Order of two Bloch levels at k = (1/2, 0, 1/2) in a body-centred tetragonal lattice with space group I4₁/amd

A particle in the infinite continuum has H = −∇² + V, with

V = −0.3 C₁
C₁ = cos x cos z − sin y sin z

The coordinates are the phases bᵢ·r of the conventional cell's reciprocal basis, so ∇² = ∂x² + ∂y² + 1.5∂z², with energies in units of ħ²b₁²/2m. Reciprocal vectors G = (h, j, l) have integer entries with h + j + l even, and |G|² = h² + j² + 1.5l².

At Bloch vector k = (1/2, 0, 1/2), sector A is odd under (x, y, z) → (−x, −y, −z) and (−x, y + π, −z). Sector B is even under (−x, y + π, −z) and (x, −y + π, z). Bound their lowest levels, E_A and E_B, and Δ = E_B − E_A.

Bounds are rounded outwards (lower ones down, upper ones up). Percentages, and bounds on Δ for this V, come from the printed numbers.

Term by term V ≥ −(0.3×2) = −0.6, and subdividing the cell proves V ≥ v = −0.425.

Sector A has symmetrized waves of kinetic energy 0.625, 1.625, 2.625, …, of which ten are needed.

function | kinetic energy t | mean square
f₁ = sin(x/2 + z/2) | 0.625 | 1/2
f₂ = cos(x/2 − z/2) sin y | 1.625 | 1/4
f₃ = sin(3x/2 − z/2) | 2.625 | 1/2
f₄ = cos(3x/2 + z/2) sin y | 3.625 | 1/4
f₅ = sin(x/2 − 3z/2) | 3.625 | 1/2
f₆ = sin(x/2 + z/2) cos 2y | 4.625 | 1/4
f₇ = cos(x/2 + 3z/2) sin y | 4.625 | 1/4
f₈ = sin(3x/2 + 3z/2) | 5.625 | 1/2
f₉ = cos(3x/2 − 3z/2) sin y | 6.625 | 1/4
f₁₀ = sin(x/2 − 3z/2) cos 2y | 7.625 | 1/4

C₁f₁ = −(1/4) f₁ − (1/2) f₂ + (1/4) f₃ − (1/4) f₅ + (1/2) f₇ + (1/4) f₈
Vf₁ = 0.075 f₁ + 0.15 f₂ − 0.075 f₃ + 0.075 f₅ − 0.15 f₇ − 0.075 f₈
C₁f₂ = −(1/4) f₁ + (1/4) f₂ + (1/4) f₄ + (1/4) f₅ + (1/4) f₆ + (1/4) f₇ + (1/4) f₉ − (1/4) f₁₀
Vf₂ = 0.075 f₁ − 0.075 f₂ − 0.075 f₄ − 0.075 f₅ − 0.075 f₆ − 0.075 f₇ − 0.075 f₉ + 0.075 f₁₀

So f₁ has energy θ = 0.625 + 0.075 = 0.7, and squared couplings (after normalization) w₂ = 0.15²/2 = 0.01125, w₃ = 0.075² = 0.005625, w₅ = 0.075² = 0.005625, w₇ = 0.15²/2 = 0.01125 and w₈ = 0.075² = 0.005625. Orthogonal to f₁ and f₂, H ≥ t + v ≥ 2.625 − 0.425 = 2.2. So E = 0.6763 is a lower bound if the Schur complement of H − E on f₁ and f₂ is nonnegative. Each other function lowers that by at most the product of its couplings over t + v − E, which leaves 1/2 × [[a, b], [b, c]], with
a = 0.0237 − 0.005625/1.5237 − 0.005625/2.5237 − 0.01125/3.5237 − 0.005625/4.5237 ≥ 0.01334
c = 0.43685 − 0.0084375/2.5237 − 0.005625/3.5237 − 0.0028125/5.5237 − 0.0028125/6.5237 ≥ 0.43097
|b| = |0.075 + 0.005625/2.5237 − 0.005625/3.5237| ≤ 0.07564
As a > 0 and ac ≥ b², E_A ≥ 0.6763. From above, f₁ + u f₂ has energy (0.7 + 0.15 u + 0.775 u²)/(1 + 0.5 u²), and u = −0.17 gives E_A ≤ 0.6870.

Sector B starts at t = 0.625, 1.625, 2.625, …, of which ten are needed.

function | t | mean square
g₁ = cos(x/2 + z/2) | 0.625 | 1/2
g₂ = sin(x/2 − z/2) sin y | 1.625 | 1/4
g₃ = cos(3x/2 − z/2) | 2.625 | 1/2
g₄ = sin(3x/2 + z/2) sin y | 3.625 | 1/4
g₅ = cos(x/2 − 3z/2) | 3.625 | 1/2
g₆ = cos(x/2 + z/2) cos 2y | 4.625 | 1/4
g₇ = sin(x/2 + 3z/2) sin y | 4.625 | 1/4
g₈ = cos(3x/2 + 3z/2) | 5.625 | 1/2
g₉ = sin(3x/2 − 3z/2) sin y | 6.625 | 1/4
g₁₀ = cos(x/2 − 3z/2) cos 2y | 7.625 | 1/4

C₁g₁ = (1/4) g₁ + (1/2) g₂ + (1/4) g₃ + (1/4) g₅ − (1/2) g₇ + (1/4) g₈
Vg₁ = −0.075 g₁ − 0.15 g₂ − 0.075 g₃ − 0.075 g₅ + 0.15 g₇ − 0.075 g₈
C₁g₂ = (1/4) g₁ − (1/4) g₂ + (1/4) g₄ − (1/4) g₅ − (1/4) g₆ − (1/4) g₇ + (1/4) g₉ + (1/4) g₁₀
Vg₂ = −0.075 g₁ + 0.075 g₂ − 0.075 g₄ + 0.075 g₅ + 0.075 g₆ + 0.075 g₇ − 0.075 g₉ − 0.075 g₁₀

Here θ = 0.625 − 0.075 = 0.55, and w₂ = 0.15²/2 = 0.01125, w₃ = 0.075² = 0.005625, w₅ = 0.075² = 0.005625, w₇ = 0.15²/2 = 0.01125 and w₈ = 0.075² = 0.005625. Keeping g₁ and g₂, with E = 0.5306 below 2.625 − 0.425:
a = 0.0194 − 0.005625/1.6694 − 0.005625/2.6694 − 0.01125/3.6694 − 0.005625/4.6694 ≥ 0.00965
c = 0.5847 − 0.0084375/2.6694 − 0.005625/3.6694 − 0.0028125/5.6694 − 0.0028125/6.6694 ≥ 0.57908
|b| = |−0.075 + 0.005625/2.6694 − 0.005625/3.6694| ≤ 0.07443
As a > 0 and ac ≥ b², E_B ≥ 0.5306. From above, g₁ + u g₂ has energy (0.55 − 0.15 u + 0.85 u²)/(1 + 0.5 u²), and u = 0.13 gives E_B ≤ 0.5403.

So far −0.1564 ≤ Δ ≤ −0.136, which already puts B lower. Now let P project on a sector's n functions of least kinetic energy, listed above or not. Ritz's upper bound ignores the rest. Schur's lower bound keeps the couplings to them, but lowers V to −0.425 among them. Aronszajn's lowers W = V + 0.425 ≥ 0 to WP(PWP)⁻¹PW, and also bounds the second level, which Temple's inequality needs.

sector | n | Ritz (upper) | Schur | Aronszajn | Temple | (upper − best lower)/splitting | time
A | 1 | 0.700 | 0.668 | 0.670 | 0.627 | 21% | 4 ms
A | 3 | 0.6842 | 0.6773 | 0.6774 | 0.6583 | 4.7% | 4 ms
A | 7 | 0.6794 | 0.6780 | 0.6780 | 0.6725 | 0.96% | 4 ms
A | 17 | 0.6781471 | 0.6781427 | 0.6781428 | 0.6780956 | 0.0029% | 5 ms
A | 41 | 0.67814296 | 0.67814295 | 0.67814295 | 0.67814294 | 6.8×10⁻⁶% | 7 ms
B | 1 | 0.550 | 0.523 | 0.525 | 0.493 | 17% | 4 ms
B | 3 | 0.5377 | 0.5312 | 0.5313 | 0.5176 | 4.4% | 4 ms
B | 7 | 0.5331 | 0.5318 | 0.5318 | 0.5280 | 0.89% | 4 ms
B | 17 | 0.5319156 | 0.5319117 | 0.5319118 | 0.5318804 | 0.0026% | 5 ms
B | 41 | 0.53191193 | 0.53191192 | 0.53191192 | 0.53191191 | 6.8×10⁻⁶% | 7 ms

Hence −0.14623104 ≤ Δ ≤ −0.14623102, and B is lower. Among all the levels at this k (uncertified), E_A is band 2 and E_B is band 1.

First-order perturbation theory gives Δ = −0.15. Second order gives 0.7 − 0.01125/1 − 0.005625/2 − 0.005625/3 − 0.01125/4 − 0.005625/5 ≈ 0.68013 for A, which is provably too high, by about 1.4% of |Δ|. For B it gives 0.55 − 0.01125/1 − 0.005625/2 − 0.005625/3 − 0.01125/4 − 0.005625/5 ≈ 0.53013, which is provably too low, by about 1.2% of |Δ|.

With λV in place of V, second order predicts Δ ≈ −0.15 λ.

λ | predicted | certified Δ
−1 | 0.150 | [0.146, 0.147]
0.25 | −0.0375 | [−0.0375, −0.0374]
0.5 | −0.0750 | [−0.0746, −0.0745]
1 | −0.150 | [−0.147, −0.146]
2 | −0.300 | [−0.272, −0.271]
4 | −0.600 | [−0.417, −0.416]